Sharing the kinetic energy among the terms of the potential −1/r^(3/2) + √r + r⁴ in two dimensions

In the continuum in two dimensions, H = −∇² + V(r) (ħ = 1, mass ½), with V(r) = −1/r^(3/2) + √r + r⁴. Bound the lowest level E for |m| = 1, |m| = 2 and |m| = 4 by splitting H into three one-term problems. Errors, in brackets, are relative to the kinetic energy.

Bounds are rounded outwards (lower ones down, upper ones up), and the scaled levels ε are rounded down. Errors come from the printed numbers.

Give each term a share x of T = −∇². The lowest level of a sum is at least the sum of the lowest levels, which by scaling are ε/x³ for −1/r^(3/2), x^(1/5) ε for √r and x^(2/3) ε for r⁴. Each ε is the level for coefficients of unit size. It depends on λ, where the centrifugal term is (λ² − ¼)/r². Validated node counts bound ε from below. The best shares make ⟨T⟩ equal in the pieces' own ground states. Next, λ²/r² can have its own shares y, so that a piece's kinetic part is proportional to x(−d²/dr² − 1/(4r²)) + yλ²/r², and its own λ is λ√(y/x). The best y make the pieces agree on ⟨1/r²⟩ too. Moments are uncertified, as is a piece's slack, which is its energy in the true state minus its lowest level. Errors are measured from the middle of the true level's interval.

For |m| = 1, λ = 1, and the true level has 4.8902 < E < 4.8903, ⟨T⟩ ≈ 4.21 and ⟨1/r²⟩ ≈ 2.24. With ε = −0.0178006, 2.08626 and 5.39422, equal shares give −0.481 + 1.675 + 2.593, or E ≥ 3.78 (26%), and ⟨T⟩ ≈ 4.33, 1.00 and 5.19. Shares 0.335, 0.0551 and 0.6099 give −0.473 + 1.168 + 3.879, or E ≥ 4.57 (7.6%), with ⟨T⟩ ≈ 4.24, 4.24 and 4.24, and ⟨1/r²⟩ ≈ 3.17, 2.35 and 1.95. With both kinds of share:
term | x | y | own λ | ε | level | ⟨1/r²⟩ | share of slack
−1/r^(3/2) | 0.08 | 0.4833 | 2.4579 | −0.000215483 | −0.4209 | 2.29 | 73%
√r | 0.052 | 0.0577 | 1.0534 | 2.11069 | 1.1685 | 2.29 | 10%
r⁴ | 0.868 | 0.459 | 0.72719 | 4.50825 | 4.1022 | 2.29 | 17%
This sums to E ≥ 4.849 (0.98%), so y removes 87% of the error. The radial function r exp(−½(r/b)²) has ⟨H⟩ ≈ 2/b² − 0.906402/b^(3/2) + 1.133√b + 6b⁴. At b = 0.692 that is 4.1766 − 1.5746 + 0.9425 + 1.3759, so E ≤ 4.921 (0.73%).

For |m| = 2, λ = 2, and the true level has 9.05976 < E < 9.05977, ⟨T⟩ ≈ 6.31 and ⟨1/r²⟩ ≈ 1.03. With ε = −0.000628446, 2.48857 and 8.92808, equal shares give −0.017 + 1.998 + 4.292, or E ≥ 6.27 (44%), and ⟨T⟩ ≈ 0.153, 1.20 and 8.58. Shares 0.131, 0.0415 and 0.8275 give −0.280 + 1.317 + 7.869, or E ≥ 8.90 (2.5%), with ⟨T⟩ ≈ 6.40, 6.35 and 6.34, and ⟨1/r²⟩ ≈ 1.37, 1.13 and 0.995. With both kinds of share:
term | x | y | own λ | ε | level | ⟨1/r²⟩
−1/r^(3/2) | 0.018 | 0.169 | 6.1283 | −0.00000142459 | −0.24427 | 1.03
√r | 0.028 | 0.0495 | 2.6592 | 2.70812 | 1.32465 | 1.03
r⁴ | 0.954 | 0.7815 | 1.8102 | 8.22557 | 7.97134 | 1.03
This sums to E ≥ 9.0517 (0.13%), so y removes 95% of the error. The radial function r² exp(−½(r/b)^2.2) has ⟨H⟩ ≈ 3.676833/b² − 0.6460753/b^(3/2) + 1.21518√b + 7.84916b⁴. At b = 0.763 that is 6.31575 − 0.96939 + 1.06146 + 2.66024, so E ≤ 9.0681 (0.13%).

For |m| = 4, λ = 4, and the true level has 17.64321 < E < 17.64322, ⟨T⟩ ≈ 11.7 and ⟨1/r²⟩ ≈ 0.564. With ε = −0.0000155487, 3.08742 and 17.0776, equal shares give −0.0004 + 2.48 + 8.21, or E ≥ 10.6 (60%), and ⟨T⟩ ≈ 0.00378, 1.49 and 16.4. Shares 0.0447, 0.0254 and 0.9299 give −0.1741 + 1.4810 + 16.2699, or E ≥ 17.576 (0.57%), with ⟨T⟩ ≈ 11.7, 11.7 and 11.7, and ⟨1/r²⟩ ≈ 0.672, 0.608 and 0.561. With both kinds of share:
term | x | y | own λ | ε | level | ⟨1/r²⟩
−1/r^(3/2) | 0.0048 | 0.0516 | 13.115 | −0.0000000176765 | −0.15984 | 0.566
√r | 0.014 | 0.029 | 5.7570 | 3.49798 | 1.48951 | 0.564
r⁴ | 0.9812 | 0.9194 | 3.8720 | 16.5193 | 16.31160 | 0.564
This sums to E ≥ 17.6412 (0.017%), so y removes 97% of the error. The radial function r⁴ exp(−½(r/b)^2.4) has ⟨H⟩ ≈ 7.781485/b² − 0.46871/b^(3/2) + 1.31929√b + 12.1909b⁴. At b = 0.817 that is 11.65785 − 0.63470 + 1.19248 + 5.43155, so E ≤ 17.6472 (0.034%).